Searching for the best lower bound from a fixed number of operators: one C=S bond and one lone pair of thioacetaldehyde with the three bonds at C2 each 16° out of plane

Thioacetaldehyde (C₂H₄S, SMILES CC=S, with its heavy atoms numbered from the left), with the three bonds at C2 each 16° out of plane. Bond lengths in Å: C2–S 1.61. We keep 6 electrons in 5 localized RHF/cc-pVDZ orbitals, and freeze the other 26. Filled in the mean field: 1 = σ(C2–S), 2 = π(C2–S), 3 = p(S). Empty: 4 = π*(C2–S), 5 = σ*(C2–S).

Let a_p and b_p remove an up and a down electron from orbital p, and E_pq = a_p†a_q + b_p†b_q. Then H = Σ h_pq E_pq + ½ Σ (pq|rs) (E_pq E_rs − δ_qr E_ps) is defined by these rounded integrals, with h_pq = h_qp and (pq|rs) = (qp|rs) = (rs|pq). Any others are set to zero. That can drop small repulsion integrals, apart from their mean field, which we add to h. With that and the rounding, this H is only a model of the active space. Energies are in millihartree.
h11 = −3193, h22 = −2387, h33 = −2316, h44 = −2112, h55 = −2087, h12 = 20, h13 = −8, h14 = 38, h15 = 28, h24 = 51, h25 = −38, h35 = −3, h45 = −44
(11|11) = 693, (11|22) = 458, (11|33) = 405, (11|44) = 457, (11|55) = 564, (22|22) = 407, (22|33) = 362, (22|44) = 404, (22|55) = 418, (33|33) = 467, (33|44) = 333, (33|55) = 392, (44|44) = 455, (44|55) = 437, (55|55) = 519
(12|12) = 54, (13|13) = 27, (14|14) = 21, (15|15) = 121, (23|23) = 17, (24|24) = 119, (25|25) = 24, (34|34) = 11, (35|35) = 23, (45|45) = 32
(11|13) = 3, (11|14) = −12, (11|15) = 55, (11|24) = 43, (11|25) = 14, (11|35) = 2, (22|12) = −3, (22|14) = 2, (22|15) = 7, (22|24) = 3, (22|25) = 11, (22|45) = 2, (33|12) = −10, (33|14) = −6, (33|15) = −62, (33|24) = −69, (33|25) = 7, (33|45) = 10, (44|12) = 9, (44|14) = 4, (44|15) = 56, (44|24) = 63, (44|25) = 4, (44|45) = −2, (55|13) = 2, (55|14) = −9, (55|15) = 44, (55|24) = 27, (55|25) = 7, (55|35) = 2
(12|14) = 13, (12|15) = 12, (12|24) = 17, (12|25) = −6, (12|45) = 33, (13|23) = −3, (13|35) = −21, (14|15) = 3, (14|24) = 8, (14|25) = 18, (14|45) = 12, (15|24) = 90, (15|45) = −11, (23|34) = −12, (23|35) = 2, (24|45) = −8

E₀ is the lowest energy of this finite-basis H for 6 electrons with total spin 0. ⟨H⟩ is linear in the moments γ_pq = ⟨E_pq⟩ and Γ(pq|rs) = ⟨E_pq E_rs⟩ − δ_qr γ_ps, the spin-free one- and two-electron reduced density matrices (RDMs). As H is real, we can take the state to be real, with γ_pq = γ_qp and Γ(pq|rs) = Γ(rs|pq) = Γ(qp|sr). Minimizing ⟨H⟩ over all values of the moments that meet a chosen set of necessary conditions is a semidefinite program, and gives a lower bound (the variational 2-RDM method, or bootstrap).

Our operators are the excitations E_pq, the triplet excitations M_pq = √6 b_p†a_q, the singlet pairs S_pq = b_q a_p + b_p a_q, the triplet pairs T_pq = √6 a_q a_p, the hole pairs S† and T†, and c_p = √2 a_p and c†. The square roots only clear fractions. Averaging a state over all directions of its spin leaves γ and Γ unchanged, so we always do so, for trial states too. Then γ and Γ determine the averages of our operators' products. Normal ordering gives
⟨E_pq†E_rs⟩ = δ_pr γ_qs + Γ(qp|rs)
⟨M_pq†M_rs⟩ = 3δ_pr γ_qs − Γ(qp|rs) − 2Γ(qs|rp)
⟨S_pq†S_rs⟩ = Γ(pr|qs) + Γ(ps|qr)

The N-representability conditions that we impose are:
- Sum rules, two for the number of electrons and one for the total spin: Σ γ_pp = 6, Σ_r Γ(pq|rr) = 5γ_pq and Σ_r Γ(pr|rq) = −γ_pq.
- Box bounds: 0 ≤ γ_pp ≤ 2, 0 ≤ Γ(pp|qq) ≤ 4, and any other γ is within ±1 and Γ within ±2.
- ⟨A†A⟩ ≥ 0 for each single operator A above.
- The square O†O has ⟨O†O⟩ ≥ 0 for every real combination O of the operators in a chosen basis, so that their moment matrix ⟨A†B⟩ is positive semidefinite. It has a block for each type of operator, and the constant 1 counts as type E. Complete blocks give the P (S, T), Q (S†, T†) and G (E, M) conditions.

This H is small enough to diagonalize, so we do that first. To make a trial state, we take the main kets of the exact lowest state, and optimize and round their amplitudes. This trial state, which we don't normalize, gives an upper bound. In its kets, pq creates the singlet pair a_p†b_q† + a_q†b_p†, and pp creates a_p†b_p†.
ψ = 200|11 22 33⟩ − 38|11 33 44⟩ − 11|22 33 55⟩ + 7|11 24 33⟩ − 7|15 24 33⟩ + 5|12 33 45⟩ − 4|11 33 55⟩ + 4|33 44 55⟩ − 3|11 22 44⟩ − 3|11 22 55⟩ + 3|12 33 44⟩ − 2|14 22 33⟩ + 2|15 33 44⟩ − 2|22 33 44⟩ − |15 22 33⟩
Its energy is U ≈ −9568.060, and its correlation energy, counted from its first ket, is 47. The orbitals hold 1.98, 1.92, 2.00, 0.08 and 0.02 electrons. By the gap we mean U minus the lower bound, and by a gain or loss a rise or fall of the lower bound. We also solve with complete blocks beforehand, and use that bound and E₀ to judge our progress and decide when to stop.

We start with the operators that come nearest to annihilating ψ, those whose ⟨A†A⟩ in ψ is under 0.2 times its average over all states with this number and spin:
Block E: all but the constant, E11, E22, E33, E41, E42, E43, E51, E52 and E53
Block M: all but M41, M42, M43, M51, M52 and M53
Block S: all but S11, S12, S13, S22, S23 and S33
Block S†: all but S44†, S45† and S55†
Block T: all but T12, T13 and T23
Block T†: all but T25† and T45†
Block c: c4, c5
Block c†: c1†, c2†, c3†
The bound is then −10643.

We may add 14 operators, and want the smallest gap. We first choose them greedily. At each step we look for single operators or small groups that would rule out the current minimizer, and shortlist them, mainly by cheap estimates that use ψ. We try each candidate by solving again, and keep the one that raises the bound most per operator. Those that we show or work through are picked afterwards: the winner, and a sample that favours large gains and violations. Choices are made before rounding, and ties or very near ties are broken arbitrarily. Gains, losses and computed bounds follow from the rounded gaps, so a very small gain or loss shows as zero. Moments, matrix entries, weights and other diagnostics are each rounded from unrounded values, so they can disagree in the last digits, or show as zero when small. Numbers are computed in floating point unless they are called proved. Proved bounds are rounded outwards, and the windows between them come from the printed numbers, as do percentages. By the minimizer we mean the optimal moments, taken near their analytic centre if they aren't unique.

In tables, O combines the new operators, and perhaps some already in the basis, so that its square has a negative average at the minimizer.

Steps 1 to 5, showing only what we keep:
step | gap | add | O | ⟨O†O⟩ | in ψ | gain
1 | 1075 | E42 | E14 + E15 + E42 | −6.0 | 1.5 | 576
2 | 499 | S55† | S11† + S33† + S55† | −12 | 3.4 | 315
3 | 184.0 | M41 | M14 − 0.6 M41 | −5.2 | 2.0 | 121.6
4 | 62.4 | S44† | S33† + 0.7 S44† | −3.9 | 1.8 | 35.6
5 | 26.77 | E51 | E15 + 0.8 E24 + 0.3 E42 + 0.2 E51 | −0.10 | 0.024 | 12.06

The dual solution is a certificate: it writes ⟨H⟩ as the bound plus nonnegative terms, such as weighted squares. A term's slack is its value in ψ, so the slacks add up to the gap and show where the bound, or ψ, falls short. In a tight certificate, an operator's square can therefore have a large weight only if the operator nearly annihilates ψ. A certificate's split into squares isn't unique, so squares that we quote in different places can come from different splits.

Step 6. The gap is 14.71. We try 23 candidates, and show 9.
Slack in each block or other part of the certificate, leaving out any that rounds to zero: E 2.5, M 7.4, S 1.2, S† 3.2, T† 0.4.
Terms with most slack, taking at most one from each block: the square of M25 − 0.14 M41 + 0.13 M11 + 0.08 M55 + … with weight 128 has 5.3; the square of S11† + 0.77 S22† + 0.66 S33† − 0.24 S14† + … with weight 58 has 2.3; the square of E15 + 0.41 E24 + 0.33 E12 + 0.16 E44 + … with weight 278 has 1.3.
add | O | ⟨O†O⟩ | in ψ | gain
E41 | E25 + 0.3 E41 | −0.14 | 0.18 | 4.48
E52 | E14 + 0.3 E52 | −0.16 | 0.18 | 5.11
M42 | M15 − 0.2 M42 | −0.22 | 0.19 | 6.34
M42, M51 | M15 + M24 − 0.4 M42 − 0.3 M51 | −1.2 | 0.49 | 8.39
M52 | M14 − 0.1 M52 | −0.060 | 0.013 | 2.84
S12 | S45 + 0.3 S12 | −0.17 | 0.089 | 5.26
S22 | S44 + 0.2 S22 | −0.071 | 0.0044 | 1.49
S45† | S12† + 0.3 S45† | −0.22 | 0.089 | 8.75
T45† | T12† + 0.08 T45† | −0.014 | 0.078 | 0.14
We keep S45†, which puts a singlet pair into π*(C2–S) and σ*(C2–S). To see why S12† and S45† go together, note that S12†|12 33 45⟩ = −2 S45†|11 22 33⟩ and S12†|15 24 33⟩ = S45†|11 22 33⟩. In ψ, |12 33 45⟩, |15 24 33⟩ and |11 22 33⟩ have amplitudes 5, −7 and 200, so they cancel in S12† + 0.085 S45†. Its square averages to 0.0015 in ψ, against 0.016 for S12† alone. The new certificate has S45† in the square of S12† + 0.17 S14† − 0.1 S25† + 0.09 S45† + …, with weight 206, and its cross terms with S45† supply all of the coefficient 36 of Γ(14|25) in ⟨H⟩.

Step 7. The gap is 5.96. We try 22 candidates, and show 12.
Slack by part: E 1.1, M 2.9, S† 1.7, T 0.1, T† 0.2.
Terms with most slack: the square of M22 + 0.74 M11 + 0.66 M45 − 0.45 M12 + … with weight 33 has 1.9; the square of S22† + 0.87 S33† + 0.77 S11† + 0.23 S44† + … with weight 49 has 1.2; the square of E15 + 0.43 E24 + 0.21 E14 + 0.19 E42 + … with weight 266 has 0.6.
(a) The minimizer has Γ(35|35) = −0.09 (−0.03 in ψ; coefficient 23 in ⟨H⟩, counting every term with this moment) and Γ(33|55) = 0.040 (0.036 in ψ). For A = M35 and B = M53,
⟨A†A⟩ = 3γ55 − 2Γ(33|55) − Γ(35|53) = 0.005
⟨A†B⟩ = −3Γ(35|35) = 0.28, ⟨B†B⟩ = 3γ33 − 2Γ(33|55) − Γ(35|53) = 5.92
So O = A − 0.05B has ⟨O†O⟩ = −0.0082, against 0.0076 in ψ.
Adding M53 gains 0.17.
(b) The minimizer has Γ(24|33) = 0.17 (0.11 in ψ; coefficient −138 in ⟨H⟩) and Γ(24|42) = 0.002 (0.008 in ψ; coefficient 119 in ⟨H⟩). For A = E24, B = E42, C = E51 and D = E33,
⟨A†A⟩ = γ44 + Γ(24|42) = 0.0949
⟨A†B⟩ = Γ(24|24) = −0.375, ⟨B†B⟩ = γ22 + Γ(24|42) = 1.91
⟨A†C⟩ = Γ(15|24) = −0.204, ⟨B†C⟩ = Γ(15|42) = 0.05, ⟨C†C⟩ = γ11 + Γ(15|51) = 1.99
⟨A†D⟩ = Γ(24|33) = 0.168, ⟨B†D⟩ = Γ(24|33) = 0.17, ⟨C†D⟩ = Γ(15|33) = −0.05, ⟨D†D⟩ = γ33 + Γ(33|33) = 3.99
So O = A + 0.2B + 0.1C − 0.05D has ⟨O†O⟩ = −0.0073, against 0.0065 in ψ.
Adding E33 gains 0.52.
Gains from other candidates: the constant → 0.52; E11 → 0.50; E22 → 0.52; E52 → 0.28; M42 → 0.16; M52 → 0.31; S11, S22 and S33 → 1.09; S22 → 0.46; T25† → 0.04; T25† and T45† → 0.14.
We keep E33, which counts the electrons in p(S).

Step 8. The gap is 5.44. We try 18 candidates, and show 9.
The off-diagonal moments that lower the minimizer's energy most, relative to ψ, are Γ(24|33) = 0.137 (0.106 in ψ; coefficient −138 in ⟨H⟩), Γ(15|15) = −0.143 (−0.111 in ψ; coefficient 121 in ⟨H⟩) and Γ(24|24) = −0.380 (−0.363 in ψ; coefficient 119 in ⟨H⟩).
The minimizer has Γ(12|25) = 0.033 (0.015 in ψ; coefficient −12 in ⟨H⟩) and Γ(15|15) = −0.143 (−0.111 in ψ; coefficient 121 in ⟨H⟩). For A = M15, B = M22, C = M55 and D = M51,
⟨A†A⟩ = 3γ55 − 2Γ(11|55) − Γ(15|51) = 0.0335
⟨A†B⟩ = −2Γ(12|25) − Γ(15|22) = −0.0127, ⟨B†B⟩ = 3γ22 − 3Γ(22|22) = 0.024
⟨A†C⟩ = −3Γ(15|55) = −0.0037, ⟨B†C⟩ = −Γ(22|55) − 2Γ(25|52) = 0.016, ⟨C†C⟩ = 3γ55 − 3Γ(55|55) = 0.030
⟨A†D⟩ = −3Γ(15|15) = 0.430, ⟨B†D⟩ = −2Γ(12|25) − Γ(15|22) = −0.013, ⟨C†D⟩ = 3γ15 − 3Γ(15|55) = −0.10, ⟨D†D⟩ = 3γ11 − 2Γ(11|55) − Γ(15|51) = 5.91
So O = A + 0.6B − 0.4C − 0.08D has ⟨O†O⟩ = −0.0091, against 0.015 in ψ.
Adding M51 gains 0.11.
Other candidates:
add | O | ⟨O†O⟩ | in ψ | gain
E52 | E25 + 0.06 E52 | −0.0057 | 0.0041 | 0.55
E53 | E35 + 0.04 E53 | −0.0027 | 0.0013 | 0.20
M42 | M22 + 0.6 M11 + 0.5 M45 − 0.2 M14 + 0.2 M21 + 0.05 M42 | −0.0018 | 0.029 | 0.10
M52 | M25 + 0.5 M14 − 0.1 M52 − 0.07 M41 | −0.025 | 0.017 | 0.38
M53 | M35 − 0.04 M53 | −0.0077 | 0.0040 | 0.18
S22 | S55 + 0.8 S44 + 0.2 S22 | −0.079 | 0.024 | 0.74
T25† | T15† − 0.1 T12† − 0.1 T25† | −0.00089 | 0.0048 | 0.02
T25†, T45† | T15† − 0.6 T14† − 0.3 T25† − 0.03 T45† | −0.0064 | 0.0057 | 0.06
We keep S22, which takes a singlet pair from π(C2–S). Note that S44|11 33 44⟩ = S22|11 22 33⟩. These kets have amplitudes −38 and 200 in ψ, so they cancel in S44 + 0.19 S22. Its square averages to 0.0040 in ψ, against 0.14 for S44 alone. The new certificate has S22 in the square of S44 + 0.96 S55 + 0.76 S25 + 0.24 S22 + …, with weight 12, and its cross terms with S22 supply 11 of the coefficient 24 of Γ(25|25) in ⟨H⟩.

Step 9. The gap is 4.70. We try 25 candidates, and show 8.
(a) The minimizer has Γ(45|45) = 0.0018 (0.009 in ψ; coefficient 32 in ⟨H⟩), Γ(15|15) = −0.150 (−0.11 in ψ; coefficient 121 in ⟨H⟩), Γ(25|25) = −0.059 (−0.038 in ψ; coefficient 24 in ⟨H⟩), Γ(11|11) = 1.97, Γ(12|12) = 0.01, Γ(14|14) = −0.010, Γ(22|22) = 1.90, Γ(24|24) = −0.376, Γ(44|44) = 0.085 and Γ(55|55) = 0.0126. For O = S55 + 0.6 S44 + 0.15 S22 + 0.1 S11,
⟨O†O⟩ = 2Γ(55|55) + 0.72Γ(44|44) + 0.045Γ(22|22) + 0.02Γ(11|11) + 2.4Γ(45|45) + 0.6Γ(25|25) + 0.4Γ(15|15) + 0.36Γ(24|24) + 0.24Γ(14|14) + 0.06Γ(12|12) = 0.2113 (diagonal) − 0.2282 (cross terms) = −0.0169, against 0.010 in ψ.
Adding S11 gains 0.40.
(b) The minimizer has Γ(45|54) = −0.003 (0.002 in ψ; coefficient 32 in ⟨H⟩). For A = E45, B = E21 and C = E41,
⟨A†A⟩ = γ55 + Γ(45|54) = 0.0184
⟨A†B⟩ = Γ(12|45) = −0.0392, ⟨B†B⟩ = γ11 + Γ(12|21) = 0.0877
⟨A†C⟩ = γ15 + Γ(14|45) = −0.031, ⟨B†C⟩ = Γ(12|41) = −0.067, ⟨C†C⟩ = γ11 + Γ(14|41) = 1.89
So O = A + 0.5B + 0.03C has ⟨O†O⟩ = −0.0010, against 0.0023 in ψ.
Adding E41 gains 0.23.
Gains from other candidates: E11 → 0.29; E52 → 0.26; E53 → 0.26; M42 and M51 → 0.73; M51 → 0.09; S11 and S33 → 0.75.
We keep S11, which takes a singlet pair from σ(C2–S). Note that S55|22 33 55⟩ = S11|11 22 33⟩. These kets have amplitudes −11 and 200 in ψ, so they cancel in S55 + 0.055 S11. Its square averages to 0.0028 in ψ, against 0.015 for S55 alone. The new certificate has S11 in the square of S55 + 0.5 S44 + 0.45 S25 + 0.08 S11 + …, with weight 27, and its cross terms with S11 supply 4.2 of the coefficient 21 of Γ(14|14) in ⟨H⟩.

Step 10. The gap is 4.30. We try 23 candidates, and show 9.
Slack by part: E 1.27, M 1.02, S 0.18, S† 1.54, T 0.02, T† 0.27.
Terms with most slack: the square of S33† + 0.88 S11† + 0.29 S12† + 0.22 S22† + … with weight 63 has 0.8; the square of M12 − 0.61 M45 + 0.31 M11 − 0.24 M14 + … with weight 22 has 0.6; the square of E15 + 0.81 E24 + 0.24 E42 + 0.17 E12 + … with weight 195 has 0.5.
The minimizer has Γ(35|35) = −0.10 (−0.03 in ψ; coefficient 23 in ⟨H⟩). For A = M35 and B = M53,
⟨A†A⟩ = 3γ55 − 2Γ(33|55) − Γ(35|53) = 0.006
⟨A†B⟩ = −3Γ(35|35) = 0.30, ⟨B†B⟩ = 3γ33 − 2Γ(33|55) − Γ(35|53) = 5.92
So O = A − 0.05B has ⟨O†O⟩ = −0.0092, against 0.0076 in ψ.
Adding M53 gains 0.13.
Other candidates:
add | O | ⟨O†O⟩ | in ψ | gain
E11 | E15 + 0.4 E11 − 0.38 E33 + 0.3 E55 + 0.1 E42 + 0.07 E51 | −0.0026 | 0.0030 | 0.26
E11, E22 | E45 − 0.7 E11 + 0.7 E22 − 0.7 E55 + 0.6 E44 + 0.5 E21 | −0.0094 | 0.010 | 0.38
E22 | E15 − 0.4 E24 + 0.18 E22 + 0.17 E44 − 0.15 E33 + 0.04 E51 | −0.0011 | 0.0031 | 0.12
M42 | M45 − 0.94 M24 − 0.4 M15 + 0.3 M21 + 0.21 M42 + 0.04 M41 | −0.0032 | 0.035 | 0.09
M42, M51 | M15 + 0.9 M24 − 0.2 M42 − 0.1 M51 | −0.051 | 0.0052 | 0.91
S33 | S55 + 0.4 S44 + 0.1 S22 + 0.07 S11 + 0.06 S33 | −0.012 | 0.0078 | 0.35
T25† | T15† − 0.3 T14† − 0.2 T25† | −0.0022 | 0.0061 | 0.03
T25†, T45† | T15† − 0.6 T14† − 0.3 T25† − 0.04 T45† | −0.010 | 0.0070 | 0.15
We keep M42 and M51. Note that M15|22 33 55⟩ = −M51|11 22 33⟩. These kets have amplitudes −11 and 200 in ψ, so they cancel in M15 − 0.055 M51. Its square averages to 0.0041 in ψ, against 0.023 for M15 alone. The new certificate has M51 in the square of M55 − 0.92 M24 − 0.87 M15 + 0.09 M51 + …, with weight 24, and its cross terms with M51 supply 8.2 of the coefficient 36 of Γ(14|25) in ⟨H⟩.

With 11 operators added, the bound is −9571.45 and the gap is 3.39. We stop here, because the gap is already small enough. From now on we allow only 11 operators, instead of 14.

Later choices can make earlier ones redundant, so we next try swaps. We take out each of the added operators in turn, try up to 20 likely others in its place, and list the best of them. For up to seven rounds we make the best swap, unless it gains very little. After the first round, a table may show only the best swap and a random sample of the others.

Swap 1. The gap is 3.39.
take out | gap without it | put in | gap then
E33 | 4.55 | 1 | 3.40
E42 | 48.7 | M52 | 45.7
E51 | 16.00 | S33 | 15.69
M41 | 3.50 | S33 | 3.01
M42 | 4.18 | S33 | 3.82
M51 | 4.21 | S33 | 3.82
S11 | 3.97 | E11 | 3.61
S22 | 5.02 | E52 | 3.96
S44† | 26.62 | S33 | 4.89
S45† | 3.67 | S33 | 3.18
S55† | 49.5 | S33 | 4.90
Without M41, the minimizer has Γ(35|35) = −0.107 (−0.03 in ψ; coefficient 23 in ⟨H⟩), Γ(15|15) = −0.129 (−0.111 in ψ; coefficient 121 in ⟨H⟩), Γ(11|11) = 1.97, Γ(13|13) = 0.01, Γ(33|33) = 1.99 and Γ(55|55) = 0.0103. For O = S55 + 0.07 S11 + 0.05 S33,
⟨O†O⟩ = 2Γ(55|55) + 0.0098Γ(11|11) + 0.005Γ(33|33) + 0.28Γ(15|15) + 0.2Γ(35|35) + 0.014Γ(13|13) = 0.0206 + 0.0193 + 0.0100 − 0.0361 − 0.0214 + 0.0001 = −0.0075, against 0.0078 in ψ.
We swap M41 for S33.

Swap 2. The gap is 3.01.
take out | gap without it | put in | gap then
E33 | 4.17 | 1 | 3.05
E42 | 63.6 | T45† | 46.2
E51 | 15.71 | E41 | 15.49
M42 | 3.84 | E41 | 3.63
M51 | 3.87 | E41 | 3.64
S11 | 3.74 | E11 | 3.40
S22 | 4.79 | E52 | 3.66
S33 | 3.50 | E11 | 3.16
S44† | 5.98 | E41 | 4.49
S45† | 3.72 | M52 | 3.16
S55† | 5.14 | M52 | 4.68
These swaps would gain very little, if anything, so we stop.

A greedy search favours the blocks that it has already opened. So for each block that lacks more than 5 operators at the start, we also try filling it first, and using the others only once it stops gaining. In both stages we undo any last steps that gain little per operator. These are the operators picked, with the gap after each:
Block E first: E42 → 499; E51 → 253.0; E52 → 137.6; E41 → 95.2; E53 → 53.2; E43 → 34.3; E33 → 31.4; E11 → 28.64; S44† → 16.37; S55† → 9.72; S45† → 4.32.
Block M first: M42 → 721; M52 → 438; M51 → 210.4; M41 → 151.7; M53 → 108.2; M43 → 86.8; E42 → 21.94; E51 → 7.80; S55† → 5.98; S44† → 5.01; E33 → 4.01.
Block S first: S11 → 794; S22 → 555; S12 → 388; S33 → 319; E42 → 40.5; E51 → 16.98; S44† → 9.05; S55† → 6.45; S45† → 4.85; E33 → 3.87; E11 → 3.69.
We also try a beam search, with a tighter shortlist. It extends each basis by only its most promising candidates, and keeps the best four such bases of each size, counting those with equal gaps as one. It picks these, with the gap after each: E42 → 499; S55† → 184.0; S45† → 95.6; S44† → 18.47; E51 → 6.09; E33 → 5.51; S22 → 4.72; S11 and S33 → 3.98; M42 and M51 → 3.01.

We can also work downwards, by completing blocks and then repeatedly dropping the new operators that the certificate needs least, until few enough are left:
blocks completed | new operators | gap with them all | left after pruning | gap
all | 35 | 1.837 | 1, E41, E42, E51, M42, M51, S11, S22, S33, S45†, S55† | 4.59

The best choice that we kept is E33, E42, E51, M42, M51, S11, S22, S33, S44†, S45† and S55†, with a gap of 3.01 against the greedy 3.39. It has 10 operators in common with the greedy choice.

Completing every block, which gives all of P, Q and G, would leave a gap of 1.837. Adding the T1 and T2 conditions as well, ⟨O†O + OO†⟩ ≥ 0 for every cubic O, would leave 0.359.

The sum-of-squares certificate for the conditions that we chose, rounded to rational numbers and verified in exact arithmetic, proves E₀ ≥ −9571.08. These are some of its main squares:
weight | operator | slack
398 | E15 + 0.27 E24 + 0.14 E42 + 0.09 E51 + … | 0.32
122 | E24 + 0.2 E12 + 0.19 E42 + 0.12 E44 + … | 0.42
108 | E45 + 0.47 E21 − 0.3 E12 − 0.19 E54 + … | 0.30
91 | S11† + 0.21 S22† − 0.12 S14† + 0.11 S15† + … | 0.14
53 | S55 + 0.33 S44 + 0.14 S25 + 0.12 S15 + … | 0.14
21 | M15 + 0.84 M24 − 0.73 M55 − 0.45 M44 + … | 0.15
Note that E15|15 24 33⟩ = 2 E42|11 22 33⟩ and E15|12 33 45⟩ = −E42|11 22 33⟩. In ψ, |15 24 33⟩, |12 33 45⟩ and |11 22 33⟩ have amplitudes −7, 5 and 200, so they cancel in E15 + 0.095 E42. Its square averages to 0.0068 in ψ, against 0.024 for E15 alone.

With the trial state, we have proved −9571.08 ≤ E₀ ≤ −9568.05, a window of 3.03, or 6.4% of ψ's correlation energy. Our earlier diagonalization gave E₀ ≈ −9568.41, so the lower bound is off by 2.67 and the upper by 0.36.